Bosons with density-assisted hopping on the triangular lattice at filling 1

Each site of the infinite triangular lattice holds any number of bosons, n = b†b. A site has 6 neighbours.
H = −Σ_⟨ij⟩ K_ij + Σ u_i, with K_ij = b_i†b_j + 0.05b_i†(n_i + n_j)b_j + h.c. and u = (5/2)n(n − 1).
Bound e, the lowest energy per site at mean density ⟨n⟩ = 1.

Bounds and percentage ranges are rounded outwards (lower ends down, upper ends up). Gaps and other percentages come from the printed numbers.

Anderson's bound writes H as a sum of overlapping cluster Hamiltonians h, each at least its lowest level. A chemical potential handles the density: replacing u by v = u + 3n shifts e by 3. Each h conserves N = Σ n, so small N can be diagonalized (levels at or near the minimum are rounded down, to certified floors). For the tail of large N, h is bounded by a sum of one-site floors, since K_ij ≤ κ_i + κ_j with κ = 0.95n + 0.1n².
A bond has h = −K₁₂ + (1/6)(v₁ + v₂). On |1, 1⟩, |2, 0⟩ (symmetrized) it is [1, −2.1; −2.1, 11/6]. For N = 0…4 the lowest levels are 0, −0.5, −0.7243, −0.648, −0.265. For whole n the floor is (19/60)n² − (13/15)n ≥ 0.7n − 28/15 on each end, so h ≥ 0.7N − 56/15, which is at least −0.2334 from N = 5 on. So e ≥ −3 + 3 × (−0.7243) ≥ −5.173.

For the star of bonds around a site, let h be 0.55u + 1.44n at the centre, plus the mean of 0.45u + 1.83n − 3K over its 6 neighbours. For N = 0…10 the lowest levels are 0, −0.477, −0.821, −1.074, −1.255, −1.372, −1.429, −1.429, −1.373, −1.262, −1.097, and none is below −0.879 from there to N = 16. For whole n the floor is 1.075n² − 2.785n ≥ 0.33n − 2.04 on the centre and 0.1375n² − 0.3575n ≥ 0.33n − 0.825 on each of 6 tips, so h ≥ 0.33N − 6.99, which is at least −1.38 from N = 17 on. The stars add up to H with u replaced by u + 3.27n, so e ≥ −3.27 − 1.429 ≥ −4.699.

Trial states bound e from above. The best Gutzwiller product of one-site states that was found has probabilities P(0), P(1), … ≈ 0.287, 0.469, 0.203, 0.037, 0.004, <0.001, … with |⟨b⟩| = 0.98. From its unrounded amplitudes, on-site energy 1.6772 and hopping −6.2078 give e ≤ −4.530. Products of clusters of 2 sites, holding 1/6 of the bonds, give −4.534. Those of 3 sites, holding 1/3 of the bonds, give −4.540. Those of 4 sites, holding 5/12 of the bonds, give −4.543.

In the table, a cluster's bonds first have equal weights within a class, each with its share of its ends. Then each u, n and bond gets its own weight. The chemical potential is optimized for every entry. Sectors up to the listed N are certified one by one, on symmetric states, which hold the lowest level by Perron–Frobenius. A star's rim is the bonds among its tips. Gaps from the reweighted bounds to −4.543 are relative to T = 6.20, the size of the hopping energy in the cluster product.
clusters | sites | N ≤ | states in the largest sector | e ≥ (equal) | e ≥ (reweighted) | gap | seconds
bonds | 2 | 24 | 13 | −5.173 | −5.173 | 10% | 0.05
triangles | 3 | 8 | 10 | −4.942 | −4.942 | 6.4% | 0.03
two triangles on one bond | 4 | 10 | 91 | −4.836 | −4.833 | 4.7% | 0.1
stars | 7 | 17 | 797 | −4.702 | −4.699 | 2.5% | 0.4
stars with their rims | 7 | 17 | 8925 | −4.712 | −4.699 | 2.5% | 2

Once averaged over the lattice's symmetries, a state has the same ⟨n⟩, ⟨u⟩ and ⟨K⟩ throughout each class, and reweighting exploits that. The optimum of the equally weighted stars has these uncertified averages:
part | averages | its best share of the class's u or K
α: 1 site of degree 6 | ⟨n⟩ = 1.00, ⟨u⟩ = 1.548 | 0.55
β: 6 sites of degree 1 | ⟨n⟩ = 1.00, ⟨u⟩ = 1.465 | 0.45
6 bonds α–β | ⟨K⟩ = 2.07 | 1.00
After reweighting, ⟨u⟩ = 1.510 on sites and ⟨K⟩ = 2.07 on bonds. Leaving the weights of n or of u unoptimized gives −4.700 or −4.702. With all weights free, also making equivalent sites agree on every P(n) up to n = 4 adds nothing visible. At the reweighted optimum (−4.699) the 7-site cluster has N = 7, and P(n) ≈ 0.268, 0.496, 0.205, 0.029, 0.002, <0.001, … on a site of degree 6, against 0.285, 0.473, 0.203, 0.036, 0.003, <0.001, … in the cluster product. Thus −4.699 ≤ e ≤ −4.543, and the Gutzwiller bound is too high by 0.20% to 2.8% of T.

With the hopping scaled by s, using reweighted stars:
s | e ≥ | Gutzwiller e ≤ | its largest |⟨b⟩|
1/4 | −0.419 | −0.292 | 0.79
1/2 | −1.695 | −1.542 | 0.93
3/4 | −3.166 | −3.000 | 0.96
5/4 | −6.264 | −6.097 | 0.98
As e is concave in s, the true hopping energy at s = 1 is at least (−6.264 + 4.543)/0.25 = −6.884 and at most (−4.543 + 1.695)/0.5 = −5.696.